A one-dimensional cluster A₅B with contact forces

The real line holds five bosons A of mass 1 and one particle B of mass 1. H = Σpᵢ²/2mᵢ + Σgᵢⱼδ(xᵢ − xⱼ) over 15 pairs (ħ = 1), where g(AA) = −3 and g(AB) = −1. Is A₅B stable, and where is the bottom E of its spectrum?

Decimal bounds, including those on the margin of stability, are rounded outwards (lower ones down, upper ones up). Percentages come from the printed bounds.

A pair of reduced mass μ has the cusp exp(−κ|x|), with κ = −μg: κ(AA) = 3 × 1/2 = 3/2 and κ(AB) = 1 × 1/2 = 1/2. So A₂ is bound at −½ × 3/2 × 3 = −9/4 and AB is bound at −½ × 1/2 × 1 = −1/4.

Hall–Post: the internal kinetic energy is the sum of the pairs' relative ones with weights (mᵢ + mⱼ)/6, and each weight divides that pair's energy. That gives E ≥ −10 × (9/4)/(1/3) − 5 × (1/4)/(1/3) = −285/4 = −71.2500.

Barta: E is at least the least Hψ/ψ of any positive ψ. The product ψ of the 15 cusps cancels every δ, and decays in each gap at the rate a = Σκ of the pairs spanning it. With vᵢ = −∂ᵢ ln ψ/mᵢ, the three orderings up to reflection have
ordering | a | v | Hψ/ψ = −Σ½mv² | probability
AAAAAB | 13/2, 10, 21/2, 8, 5/2 | −13/2, −7/2, −1/2, 5/2, 11/2, 5/2 | −169/8 − 49/8 − 1/8 − 25/8 − 121/8 − 25/8 = −195/4 | 13/22
AAAABA | 13/2, 10, 21/2, 8, 13/2 | −13/2, −7/2, −1/2, 5/2, 3/2, 13/2 | −169/8 − 49/8 − 1/8 − 25/8 − 9/8 − 169/8 = −211/4 | 5/22
AAABAA | 13/2, 10, 21/2, 10, 13/2 | −13/2, −7/2, −1/2, 1/2, 7/2, 13/2 | −169/8 − 49/8 − 1/8 − 1/8 − 49/8 − 169/8 = −219/4 | 2/11
The least value, in AAABAA, proves E ≥ −219/4 = −54.7500. The probabilities go as 1/Πa, and averaging gives E ≤ −203/4 = −50.7500.

The v need not be a gradient. Squaring ∂ᵢ + mᵢvᵢ proves E ≥ −max Σ½mv² whenever the separation speeds of two neighbours, before and after their exchange, add up to at least −2g: 6 for AA and 2 for AB. The optimum rounds to this, with v reversed and negated in mirror images.
ordering | v | Σ½mv²
AAAAAB | −6.63, −3.63, −0.63, 2.37, 5.37, 3.15 | 50.9535
AAAABA | −6.5, −3.5, −0.5, 2.5, 1.89, 6.11 | 50.9521
AAABAA | −6.37, −3.37, −0.37, 0.63, 3.24, 6.24 | 50.9514
In AAAAAB, for instance, AA has 2 × 3 = 6 and AB has −2.22 + 4.22 = 2 with AAAABA. Hence E ≥ −50.9535.

For an upper bound, let the rate in a gap depend freely on the two groups that it separates: a = 6.5 for A–A₄B, 3 for B–A₅, 10 for A₂–A₃B, 8.3 for AB–A₄ and 10.6 for A₃–A₂B.
ordering | probability | v | Σ½mv² | contacts Σga
AAAAAB | 0.5421 | −6.5, −3.5, −0.6, 2.3, 5.3, 3 | 48.62 | −19.5 − 30 − 31.8 − 24.9 − 3 = −109.2
AAAABA | 0.2502 | −6.5, −3.5, −0.6, 2.3, 1.8, 6.5 | 52.82 | −19.5 − 30 − 31.8 − 8.3 − 6.5 = −96.1
AAABAA | 0.2077 | −6.5, −3.5, −0.6, 0.6, 3.5, 6.5 | 54.86 | −19.5 − 30 − 10.6 − 10 − 19.5 = −89.6
The unrounded entries give E ≤ −50.8851, and sums of 3, 8 and 24 such functions, which lack in–out correlation between identical particles, give −50.8920, −50.8988 and −50.9014 (0.49 s).

Against E ≤ −50.9014, relative gaps are 40% for Hall–Post, 7.6% for Barta and 0.10% for the unrounded v, whose bound is −50.9527 (8 ms). Uncertified, the optimum's multipliers (and the trial state) give probability 0.513 (0.534) to AAAAAB, 0.264 (0.254) to AAAABA and 0.223 (0.212) to AAABAA, while ⟨δ⟩ is 3.07 (3.07) for AA and 1.94 (1.94) for AB.

The same bound on the fragments gives thresholds of −45 for B + A₅, at least −26.3210 for A + A₄B, −91/4 for AB + A₄, at least −13.4100 for A₂ + A₃B and at least −12.2198 for A₃ + A₂B. So A₅B is stable, by at least 5.9014 and at most 5.9527, against B + A₅.